Is Seidl's plan optimal for three electrons with a softened Coulomb repulsion?

On a continuous line, the unit cells from x = 0 to 12 have constant densities ρ = A 0.1, B 0.1, C 0.2, D 0.3, E 0.4, F 0.4, G 0.4, H 0.4, J 0.3, K 0.2, L 0.1, M 0.1. Pairs at distance d repel with w = 1/√(d² + 25). V is the least mean repulsion of any plan, a joint distribution of the 3 positions with density ρ.

Bounds on V are rounded outwards (lower ones down, upper ones up), and percentages come from the printed numbers. Numbers after “at least” are rounded down, and those after “within” up, as is the constant κ.

With ∫xρ = 18 and ∫x²ρ = 129.00, the mean d² of a pair is at most (129.00 − 324/3) = 21.0, which would need a fixed centre of mass. As w is falling and convex in d², V ≥ 0.442.

The running totals of ρ are 0.1, 0.2, 0.4, 0.7, 1.1, 1.5, 1.9, 2.3, 2.6, 2.8, 2.9, 3. Seidl's plan puts particles where they reach t, t + 1 and t + 2, for t uniform in (0, 1), moving linearly through
t | positions | repulsion, at the unrounded positions
0 | 0, 4.75, 7.25 | 0.437
0.1 | 1, 5, 7.5 | 0.457
0.2 | 2, 5.25, 7.75 | 0.478
0.3 | 2.5, 5.5, 8 | 0.485
0.4 | 3, 5.75, 8.33 | 0.490
0.5 | 3.33, 6, 8.67 | 0.490
0.6 | 3.67, 6.25, 9 | 0.490
0.7 | 4, 6.5, 9.5 | 0.485
0.8 | 4.25, 6.75, 10 | 0.478
0.9 | 4.5, 7, 11 | 0.457
1 | 4.75, 7.25, 12 | 0.437
Integrating over t gives V ≤ 0.4745654. The plan would be optimal if w were convex in d, but w is concave below d ≈ 3.54. The tangent at d = 6.37 stays under w down to 0, and using it on that stretch makes w convex and gives V ≥ 0.4587979. The two differ because neighbours come within 2.50.

A plan on cell centres becomes a continuous one, with the same distances, when all particles slide together across their cells. This one gives V ≤ 0.4715:
probability | cells | d | repulsion, rounded
0.1 | AGH | 6, 7, 1 | 0.1280 + 0.1162 + 0.1961 = 0.4403
0.1 | BGH | 5, 6, 1 | 0.1414 + 0.1280 + 0.1961 = 0.4655
0.1 | CGJ | 4, 6, 2 | 0.1562 + 0.1280 + 0.1857 = 0.4699
0.1 | CHH | 5, 5, 0 | 0.1414 + 0.1414 + 0.2000 = 0.4828
0.1 | DFJ | 2, 5, 3 | 0.1857 + 0.1414 + 0.1715 = 0.4986
0.1 | DFK | 2, 6, 4 | 0.1857 + 0.1280 + 0.1562 = 0.4699
0.1 | DGJ | 3, 5, 2 | 0.1715 + 0.1414 + 0.1857 = 0.4986
0.1 | EEK | 0, 5, 5 | 0.2000 + 0.1414 + 0.1414 = 0.4828
0.1 | EFL | 1, 6, 5 | 0.1961 + 0.1280 + 0.1414 = 0.4655
0.1 | EFM | 1, 7, 6 | 0.1961 + 0.1162 + 0.1280 = 0.4403

For a lower bound, take any plan and round each coordinate up or down at random, independently and without bias, to a mesh of spacing h. That adds a variance of h²/6 on average, so if w″ ≤ κ the repulsion rises by at most κh²/6 for each pair, or κh²/2 in all. Here w″ peaks at d² = 37.5, and κ = 0.00162 suffices. Whatever the plan, each cell's weight goes equally to its ends, giving node occupations m. So for any potential u on the nodes, the rounded plan costs at least the mesh bound, Σmu + min(repulsion − Σu), minimized over all their configurations. For h = 1, with an optimal u rounded:
x = 0, 1, 2, 3, 4, 5, 6, 7, 8, 9, 10, 11, 12: m = 0.05, 0.1, 0.15, 0.25, 0.35, 0.4, 0.4, 0.4, 0.35, 0.25, 0.15, 0.1, 0.05; u = 0, 0.0236, 0.0502, 0.0783, 0.1053, 0.1224, 0.1267, 0.1224, 0.1053, 0.0783, 0.0502, 0.0236, 0
Rounded down, Σmu is 0.28124 and the minimum is 0.18767, with particles at 1, 7 and 7.

Finer meshes, with upper bounds from sliding plans across cells of side h (the best of which stands for V in gap/V), give
h | nodes | mesh bound | κh²/2, rounded up | V ≥ | V ≤ | gap/V | time
1 | 13 | 0.4689 | 0.0009 | 0.4680 | 0.4715 | 0.74% | 0.02 s
1/2 | 25 | 0.46980 | 0.00021 | 0.46959 | 0.47046 | 0.19% | 0.02 s
1/4 | 49 | 0.470068 | 0.000051 | 0.470017 | 0.470224 | 0.044% | 0.04 s
1/8 | 97 | 0.470128 | 0.000013 | 0.470115 | 0.470168 | 0.011% | 0.1 s
1/16 | 193 | 0.4701429 | 0.0000032 | 0.4701397 | 0.4701529 | 0.0028% | 0.6 s
1/32 | 385 | 0.4701469 | 0.0000008 | 0.4701461 | 0.4701495 | 0.00072% | 4 s

In the finest mesh plan, particles can coincide, and the centre of mass has variance 0.38, against 1.1 in Seidl's. A particle's mean distance to its nearest neighbour, by its cell, is (uncertified)
cell | A | B | C | D | E | F | G | H | J | K | L | M
Seidl's plan | 4.38 | 3.62 | 3.00 | 2.62 | 2.50 | 2.54 | 2.54 | 2.50 | 2.62 | 3.00 | 3.63 | 4.38
mesh plan | 5.92 | 5.60 | 4.21 | 2.32 | 0.68 | 1.54 | 1.54 | 0.68 | 2.32 | 4.21 | 5.60 | 5.92

The best of these bounds are 0.4701461 ≤ V ≤ 0.4701495, so Seidl's plan is too high by at least 0.93%. Changing the range in w = 1/√(d² + s), and taking the better of the mesh h = 1/16 and the bounds from Seidl's plan:
s | V ≥ | V ≤ | Seidl's plan | which is
2.25 | 0.7844 | 0.7845 | 0.7845 | optimal, as the tangent at d = 1.91 leaves w unchanged at all its distances
9 | 0.630956 | 0.630987 | 0.631136 | too high by at least 0.023%
64 | 0.33183 | 0.33185 | 0.33513 | too high by at least 0.98%
225 | 0.19186 | 0.19188 | 0.19282 | too high by at least 0.48%